Density-matrix conditions for a Möbius ladder with 3 rungs in the attractive Hubbard model

The six sites have one orbital each, and the nine bonds are 1–2–3–4–5–6, 1–4, 1–6, 2–5 and 3–6. The Hamiltonian is H = −t Σ hᵢⱼ + U Σ nᵢ↑nᵢ↓, where hᵢⱼ = Σσ (c†ᵢσ cⱼσ + h.c.) hops along a bond. Here t = 1 and U = −2, so energies are in units of t.

We bound E₀, the lowest energy of this finite lattice model with four electrons and any spin, by minimizing ⟨H⟩ under conditions that every two-electron density matrix obeys. The dual solutions are verified in interval arithmetic.

Bounds are rounded outwards (lower ones down, upper ones up, after a tiny safety margin that can shift even round values). Gaps, gains and their percentages come from the printed numbers, and those marked ≤ are rounded up.

The one-electron levels are ±3 and 0 (four times), so four free electrons leave an open shell, with two in the four orbitals at 0. The best determinant found gives E₀ ≤ −8.1472 and a numerical eigenvector of spin 0 over 225 determinants gives E₀ ≤ −8.5511, a correlation energy of 0.4039.

Averaged over spin rotations and the 72 permutations of the sites that preserve H, the one- and two-electron density matrices have 25 distinct entries, which fix ⟨H⟩ and are tied by ⟨Σnᵢ⟩ = 4 and ⟨c†c(Σnᵢ − 4)⟩ = 0. Condition D asks for ⟨A†A⟩ ≥ 0 for every combination A of products cc, which gives blocks of 21 singlet and 15 triplet pairs. Alone, it lets all 6 electron pairs take the ground state of two electrons with the one-body terms divided by 3. That energy is at least −2.7494 for a singlet and −1.0001 for a triplet, so E₀ ≥ 6×(−2.7494) = −16.4964. This puts 3.03 electrons in one orbital.

Q does the same for c†c†, and G for c†c less a constant, with 36 charge and 36 spin operators. T1 and T2 ask for ⟨A†A + AA†⟩ ≥ 0 with A made of ccc or of c†cc, in which three-electron terms cancel; T2 has 216 spin-½ and 90 spin-3/2 operators. Symmetry splits the blocks further.

conditions | largest block | seconds | E₀ ≥ | gap/correlation energy
DQ | 8 | 0.04 | −14.562 | 1488%
DG | 10 | 0.05 | −8.5664 | 3.8%
DQG | 10 | 0.07 | −8.5664 | 3.8%
DQG + T1 | 18 | 0.09 | −8.5656 | 3.6%
DQG + T2 terms within a bond | 17 | 0.07 | −8.5663 | 3.8%
DQG + T2 terms on any two sites | 26 | 0.1 | −8.5609 | 2.4%
DQG + T1 + T2 | 56 | 0.4 | −8.5522 | 0.27%

The optima found violate the missing conditions by these lowest eigenvalues, for A with a unit vector of coefficients over distinct products of spin orbitals.

optimum | Q (singlet, triplet) | G (charge, spin) | T1 (spin ½, 3/2) | T2 (spin ½, 3/2)
D | −0.63, −0.63 | −0.61, −3.0 | −0.74, −0.74 | −3.0, −3.0
DQ | imposed | −0.82, −1.4 | −0.30, −0.30 | −1.4, −1.4
DG | ≥ 0, ≥ 0 | imposed | −0.0029, ≥ 0 | −0.0051, −0.0052
DQG | imposed | imposed | −0.0029, ≥ 0 | −0.0051, −0.0052
DQG + T1 | imposed | imposed | imposed | −0.0038, −0.0039

A most violated T2 operator at the DQG optimum has 0%, 38% and 62% of its weight on one, two and three sites. Of the 0.0142 that T1 and T2 gain together, T1 alone brings 6% and T2 within bonds 1%. Taking one block out of DQG lowers its unrounded bound by 5.753 for G's spin block, 0.017 for G's charge block and 0.012 for D's singlets, and by under 0.001 for D's triplets, Q's singlets or Q's triplets. Some of the uncertified optimal moments compare with the symmetry-averaged trial state's as follows.

moment | DQ | DQG | all five | trial state
⟨n₁↑n₁↓⟩ | 0.911 | 0.232 | 0.230 | 0.230
⟨h₁₂⟩ | 0.403 | 0.642 | 0.643 | 0.644
⟨S₁·S₂⟩ | −0.038 | −0.035 | −0.037 | −0.037
natural occupation 1 | 1.395 | 1.948 | 1.953 | 1.954
natural occupation 2 | 0.605 | 0.508 | 0.506 | 0.506
natural occupation 3 | 0.605 | 0.508 | 0.506 | 0.506
natural occupation 4 | 0.605 | 0.508 | 0.506 | 0.506

As the electron number N varies, the first three rungs give these lower bounds.

N | best determinant | trial spin | E₀ ≤ | DQ | DG | DQG | last gap/correlation energy
2 | −6.33333 | 0 | −6.43516 | −6.43517 | −6.43517 | −6.43517 | ≤0.01%
3 | −6.741 | 1/2 | −6.862 | −9.553 | −7.075 | −7.075 | 176%
4 | −8.1472 | 0 | −8.5511 | −14.562 | −8.5664 | −8.5664 | 3.8%
5 | −8.800 | 1/2 | −8.912 | −21.686 | −9.618 | −9.618 | 630%
6 | −10.497 | 0 | −10.605 | −30.001 | −10.647 | −10.644 | 36%